Ground-state bootstrap of an anharmonic well in a magnetic field

A spinless particle of unit mass and charge moves in ℝ², with ħ = 1, in a uniform field B = 1 across the plane. H = ½(p − A)² + V, with A = ½B(−y, x) and
  V = −0.5(x² + y²) + 0.5(x² + y²)² + x²y² − x.
Bound the ground energy E₀ on both sides.

Bounds, including those on V and trial energies, are rounded outwards (lower ones down, upper ones up). Widths, growth factors and percentages come from the printed numbers, and keep two significant digits.

Expanded,
  H = 0.5p_x² + 0.5p_y² − 0.5xp_y + 0.5yp_x + 0.5x⁴ + 2x²y² + 0.5y⁴ − 0.375x² − 0.375y² − x.
Means are averaged over the symmetry y → −y with complex conjugation. The equations of motion are
  i[H, x] = p_x + 0.5y
  i[H, y] = p_y − 0.5x
  i[H, p_x] = 0.5p_y − 2x³ − 4xy² + 0.75x + 1
  i[H, p_y] = −0.5p_x − 4x²y − 2y³ + 0.75y
and stationarity gives
  O = y: ⟨p_y⟩ − 0.5⟨x⟩ = 0
  O = p_x: 0.5⟨p_y⟩ − 2⟨x³⟩ − 4⟨xy²⟩ + 0.75⟨x⟩ + 1 = 0
  O = xy: ⟨xp_y⟩ + ⟨yp_x⟩ − 0.5⟨x²⟩ + 0.5⟨y²⟩ = 0
  O = xp_x: ⟨p_x²⟩ + 0.5⟨xp_y⟩ + 0.5⟨yp_x⟩ − 2⟨x⁴⟩ − 4⟨x²y²⟩ + 0.75⟨x²⟩ + ⟨x⟩ = 0
  O = yp_y: ⟨p_y²⟩ − 0.5⟨xp_y⟩ − 0.5⟨yp_x⟩ − 4⟨x²y²⟩ − 2⟨y⁴⟩ + 0.75⟨y²⟩ = 0
No operator lowers the ground energy, so ⟨O†[H, O]⟩ ≥ 0:
  O = x − iy: −⟨xp_y⟩ + ⟨yp_x⟩ + 0.5⟨x²⟩ + 0.5⟨y²⟩ + 1 ≥ 0
  O = p_x + ip_y: −0.5⟨p_x²⟩ − 0.5⟨p_y²⟩ + 2⟨x³p_y⟩ − 4⟨x²yp_x⟩ + 4⟨xy²p_y⟩ − 2⟨y³p_x⟩ − 0.75⟨xp_y⟩ + 0.75⟨yp_x⟩ − ⟨p_y⟩ + 5⟨x²⟩ + 5⟨y²⟩ − 0.75 ≥ 0
  O = p_x − ip_y: 0.5⟨p_x²⟩ + 0.5⟨p_y²⟩ − 2⟨x³p_y⟩ + 4⟨x²yp_x⟩ − 4⟨xy²p_y⟩ + 2⟨y³p_x⟩ + 0.75⟨xp_y⟩ − 0.75⟨yp_x⟩ + ⟨p_y⟩ + 5⟨x²⟩ + 5⟨y²⟩ − 0.75 ≥ 0
  O = p_x − ix: −⟨p_x²⟩ + 0.5⟨xp_y⟩ − 0.5⟨yp_x⟩ − 2⟨x⁴⟩ − 4⟨x²y²⟩ + 3.75⟨x²⟩ + 2⟨y²⟩ + ⟨x⟩ + 0.125 ≥ 0
  O = p_y − iy: −⟨p_y²⟩ + 0.5⟨xp_y⟩ − 0.5⟨yp_x⟩ − 4⟨x²y²⟩ − 2⟨y⁴⟩ + 2⟨x²⟩ + 3.75⟨y²⟩ + 0.125 ≥ 0
Products of x and p are Weyl-ordered.

The lowest Landau level and V ≥ −1.001, which a sum of squares proves, give E₀ ≥ −0.501. With mixed moments, H equals 0.46 + v†Gv, where the positive pivots of G's Gaussian elimination show that it is a sum of squares:
  v = (p_y, ip_x, y², ixy, x², iy, x, 1), G = [0.5, −0.212, 0, −0.259, 0, −0.492, −0.25, 0; −0.212, 0.5, 0.24, 0, 0.24, 0.25, 0.464, −0.332; 0, 0.24, 0.5, −0.064, 0.496, 0.024, 0.002, −0.47; −0.259, 0, −0.064, 1.008, −0.064, −0.002, 0.033, 0.089; 0, 0.24, 0.496, −0.064, 0.5, 0.024, 0, −0.469; −0.492, 0.25, 0.024, −0.002, 0.024, 0.565, 0.282, −0.033; −0.25, 0.464, 0.002, 0.033, 0, 0.282, 0.563, −0.1305; 0, −0.332, −0.47, 0.089, −0.469, −0.033, −0.1305, 0.496], pivots ≈ 0.50, 0.41, 0.36, 0.84, 0.0080, 0.0052, 0.0034, 0.015
So E₀ ≥ 0.46.

By themselves, squares O†O with O above weight 2 add nothing, since their leading terms can't cancel. They count in the rows that impose both ⟨O†O⟩ ≥ 0 and ⟨O†[H, O]⟩ ≥ 0. The weights are 1 for x and y and 2 for each momentum. The table has the least and greatest ⟨H⟩ that the constraints allow, for all O up to a weight, from exactly checked semidefinite duals. The width between them is relative to E₀ − min V ≈ 1.77.

constraints | free moments | lower | upper | width | seconds
squares only | 16 | 0.48 | none | — | 0.02
both, weight 2 | 13 | 0.48 | 1.41 | 0.53 | 0.02
both, weight 3 | 27 | 0.7652 | 0.816 | 0.029 | 0.06
both, weight 4 | 43 | 0.773851 | 0.7751 | 7.1×10⁻⁴ | 0.3
both, weight 5 | 70 | 0.77391129 | 0.7739133 | 1.1×10⁻⁶ | 2

A trial state with 46 oscillator states a mode gives E₀ ≤ 0.77391149. With constraints left out at weight 4, each bound's distance from the opposite end of the best interval, [0.77391129, 0.77391149], grows by the factor in brackets:

restriction | lower | upper
momenta appear in no product | 0.748 (×430) | 1.40 (×530)
no product of two momenta | 0.77357 (×5.6) | 0.7758 (×1.6)
no O above weight 2 mixes variables | 0.754 (×330) | 0.846 (×61)
⟨O†[H, O]⟩ ≥ 0 only to weight 3, stationarity kept | 0.7700 (×65) | 0.813 (×33)
⟨O†O⟩ only to weight 3 | 0.7708 (×51) | 0.792 (×15)

With ⟨H⟩ at most the trial state's energy, the constraints bound other means, beside uncertified values.

mean of | certified at weight 4 | an optimum with squares only
L = xp_y − yp_x | [0.11368, 0.11417] | 0.044
x² + y² | [0.82918, 0.82987] | 0.94
x | [0.47131, 0.47188] | 0.29
x² − y² | [0.20640, 0.20717] | 0.054
(x² + y²)² | [1.1766, 1.1779] | 1.02

The trial states (x + iy)ᵐ exp(−(x² + y²)/4v) have energies
  m = 0: 0.25/v − 0.75v + 5v² ≤ 1.054 at v = 0.32
  m = 1: 0.5/v − 0.5 − 1.5v + 15v² ≤ 2.041 at v = 0.27
At B = 0, weight 4 and a trial state put the ground energy in [0.697064, 0.697129], so the diamagnetic shift is in [0.0767822, 0.0768475]. Keeping the zero-field state adds B²⟨x² + y²⟩/8 ≈ 0.1052, which is 37% above the shift's upper bound. In other fields, at weight 4:

B | E₀ | ⟨xp_y − yp_x⟩
0.5 | [0.7165, 0.7181] | [0.0542, 0.0554]
1.5 | [0.86557, 0.86648] | [0.1826, 0.1841]
2 | [0.98693, 0.98756] | [0.2657, 0.2671]